Energy bounds for the spin-3/2 transverse-field Ising chain with correlated random bonds

An infinite chain has spins Sₙ of length 3/2 (ħ = 1). A bond of type A adds −SˣₙSˣₙ₊₁ to H, and one of type B adds −0.75 SˣₙSˣₙ₊₁. Each site adds −0.75 Sᶻₙ. The letters form a Markov chain: A follows A with probability 1/4, and follows B with probability 1. Bound the ground-state energy per site, e.

Bounds are rounded outwards (lower ones down, upper ones up). Gaps come from the printed bounds.

A and B have frequencies 4/7 and 3/7. Share each term equally among the windows of three spins that hold it. H is the sum of the windows' operators, so e is at least the mean of their lowest levels.

bonds | frequency | operator | lowest level
AA | 1/7 | −0.5 Sˣ₁Sˣ₂ − 0.5 Sˣ₂Sˣ₃ − 0.25 Sᶻ₁ − 0.25 Sᶻ₂ − 0.25 Sᶻ₃ | −2.40497
AB | 3/7 | −0.5 Sˣ₁Sˣ₂ − 0.375 Sˣ₂Sˣ₃ − 0.25 Sᶻ₁ − 0.25 Sᶻ₂ − 0.25 Sᶻ₃ | −2.14796
BA | 3/7 | −0.375 Sˣ₁Sˣ₂ − 0.5 Sˣ₂Sˣ₃ − 0.25 Sᶻ₁ − 0.25 Sᶻ₂ − 0.25 Sᶻ₃ | −2.14796

So e ≥ −2.1847.

From above, cut the chain into blocks in symmetrized ground states, so that cut bonds average to zero. For example, open blocks have ground energies −2.866 for A, −2.547 for B, −7.581 for AAA, −7.120 for AAB, −7.065 for ABA and −6.659 for BAB. Cuts chosen from left to right, each after seeing the bonds of the longest allowed block and the next bond, give e ≤ −1.406 for blocks of up to 2 spins, −1.754 for 4 and −1.896 for 6.

In the optimized lower bounds below, each window may pass to the next any operator on their common spins, which can beat the shares printed above. A gap is the distance to −1.896, as a fraction of |e| ≈ 1.896.

spins | words | equal shares | gap | optimized | gap | time
3 | 3 | −2.1847 | 15% | −2.168 | 14% | 0.2 s
4 | 5 | −2.187 | 15% | −2.168 | 14% | 17 s

Hence −2.168 ≤ e ≤ −1.896. The lower bound comes from the optimized windows of three spins in this table, by a separate certificate that is not printed. As an uncertified estimate, a matrix-product state on a typical sample of 1500 bonds has −2.167 per site.